Quantum free energy of scalar vibrations on the bilayer triangular lattice at T = 1/10

The infinite bilayer triangular lattice has sites A and B in each cell (r₁,r₂). The bonds are A–A(1,0), A–A(0,1), A–A(1,−1), A–B, B–B(1,0), B–B(0,1), B–B(1,−1) and their translates, where a bare letter means cell 0. Each site has one displacement u, with mass 1. Bonds have energy ½κ(u − u′)², with κ = 1 on every bond. With ħ and Boltzmann's constant 1, bound W, the excess of the quantum over the classical free energy per mode.

Bounds are rounded outwards (lower ones down, upper ones up), and the gaps between them come from the printed numbers.

W is the mean of g = T ln(sinh y/y), y = 5√x, over the eigenvalues x = ω² of D, the matrix of force constants. As a sum of T ln(1 + x/ν²) over Matsubara frequencies ν, g(x) has derivatives of alternating sign. The largest absolute row sum of D is 14, so x ≤ 14.

Summing the squares in a row of Dᵏ gives the diagonal of D²ᵏ.
D²: 7² + 7×1² = 56; D⁴: 56² + 14² + 6×12² + 12×2² + 6×1² = 4250; D⁶: 478² + 166² + 6×123² + 12×36² + 6×15² + 6×6² + 18×3² + 6×1² = 364100; D⁸: 4250² + 1856² + 6×1216² + 6×484² + 6×480² + 6×166² + 6×144² + 12×68² + 6×60² + 6×16² + 12×12² + 6×6² + 18×4² + 6×1² = 33537722.

For k = 0, 1, …, the moments mₖ = ⟨xᵏ⟩ begin 1, 7, 56, 478, 4250, 38902, 364100, 3468976. The means of (14 − x)xᵏ begin 7, 42, 306, 2442, 20598, 180528.

A Gauss, Radau or Lobatto rule replaces the spectrum by a few weighted nodes with the same moments up to order K, fixing none, one or both ends of x's range as nodes. The others are the roots of a polynomial that is orthogonal under the weight which vanishes at those ends. The rule integrates a Hermite interpolant of g, whose remainder has one sign, so rules with a node at 0 give lower bounds and the others upper bounds.
K = 1: Lobatto gives (1/2) g(0) + (1/2) g(14), so W ≥ 0.754.
   Gauss gives g(7), so W ≤ 0.996.
K = 2: Radau gives (1/8) g(0) + (7/8) g(8), so W ≥ 0.944.
   Radau gives (7/8) g(6) + (1/8) g(14) ≈ 0.792 + 0.189, so W ≤ 0.981.
K = 3: Lobatto gives (3/34) g(0) + (686/799) g(51/7) + (5/94) g(14) ≈ 0 + 0.876 + 0.080, so W ≥ 0.956.
   Gauss, from the roots of 7x² − 86x + 210, gives 0.3459 g((43 − √379)/7) + 0.6541 g((43 + √379)/7) ≈ 0.2165 + 0.7548, so W ≤ 0.972.
K = 4: Radau, from the roots of 35x² − 497x + 1586, gives (67/1586) g(0) + 0.43459 g(4.8426) + 0.5232 g(9.357) ≈ 0 + 0.3438 + 0.6212, so W ≥ 0.9650.
   Radau, from the roots of 63x² − 707x + 1488, gives 0.2693 g(2.807) + 0.71366 g(8.4157) + (67/3938) g(14) ≈ 0.1497 + 0.7948 + 0.0257, so W ≤ 0.9702.
K = 5: Lobatto, from the roots of 124x² − 1637x + 4717, gives 0.03345 g(0) + 0.3592 g(4.249) + 0.6001 g(8.952) + 0.007245 g(14) ≈ 0 + 0.2615 + 0.6938 + 0.0109, so W ≥ 0.9662.
   Gauss, from the roots of 67x³ − 1199x² + 6078x − 7428, gives 0.14174 g(1.7924) + 0.47679 g(6.3269) + 0.38147 g(9.7762) ≈ 0.05811 + 0.44588 + 0.46505, so W ≤ 0.9691.
K = 6: Radau, from the roots of 1238x³ − 24951x² + 152015x − 263966, gives 0.0202791 g(0) + 0.203117 g(2.974) + 0.483436 g(7.1436) + 0.293168 g(10.0369) ≈ 0 + 0.11730 + 0.48721 + 0.36308, so W ≥ 0.9675.
   Radau, from the roots of 4418x³ − 74029x² + 344299x − 370920, gives 0.116152 g(1.54089) + 0.41879 g(5.7663) + 0.46246 g(9.4491) + 0.0025953 g(14) ≈ 0.04284 + 0.36971 + 0.55237 + 0.00392, so W ≤ 0.9689.

Gaps are relative to the last row's midpoint, W ≈ 0.968, and some odd K are skipped.
K | W ≥ | W ≤ | gap/W
6 | 0.9675 | 0.9689 | 0.14%
7 | 0.96779 | 0.96853 | 0.076%
8 | 0.96808 | 0.96847 | 0.040%
10 | 0.96822 | 0.96836 | 0.014%
12 | 0.968269 | 0.968320 | 0.0053%
14 | 0.968286 | 0.968307 | 0.0022%
16 | 0.9682927 | 0.9683007 | 0.00083%
18 | 0.9682952 | 0.9682985 | 0.00034%
20 | 0.9682961 | 0.9682976 | 0.00015%
These rules and 20 exact moments took 0.2 s. The Wigner–Kirkwood series begins 35/12 − 175/9 + 149375/567 − 6640625/1512 ≈ −4145, with growing terms. At K = 8, knowing only x ≤ 28 gives W ≤ 0.96850, and having no ceiling W ≤ 0.96853, which multiply the gap by 1.1 and 1.2.

Doubling the mass of every A changes the moments to 1, 21/4, 279/8, 4239/16, 69711/32, …, and K = 20 then gives 0.7969419 ≤ W′ ≤ 0.7969433. The reduced isotopic partition-function ratio r per A has ln r = 2(W − W′)/T, so 3.427056 ≤ ln r ≤ 3.427114, where Bigeleisen and Mayer's first-order formula gives 14.6.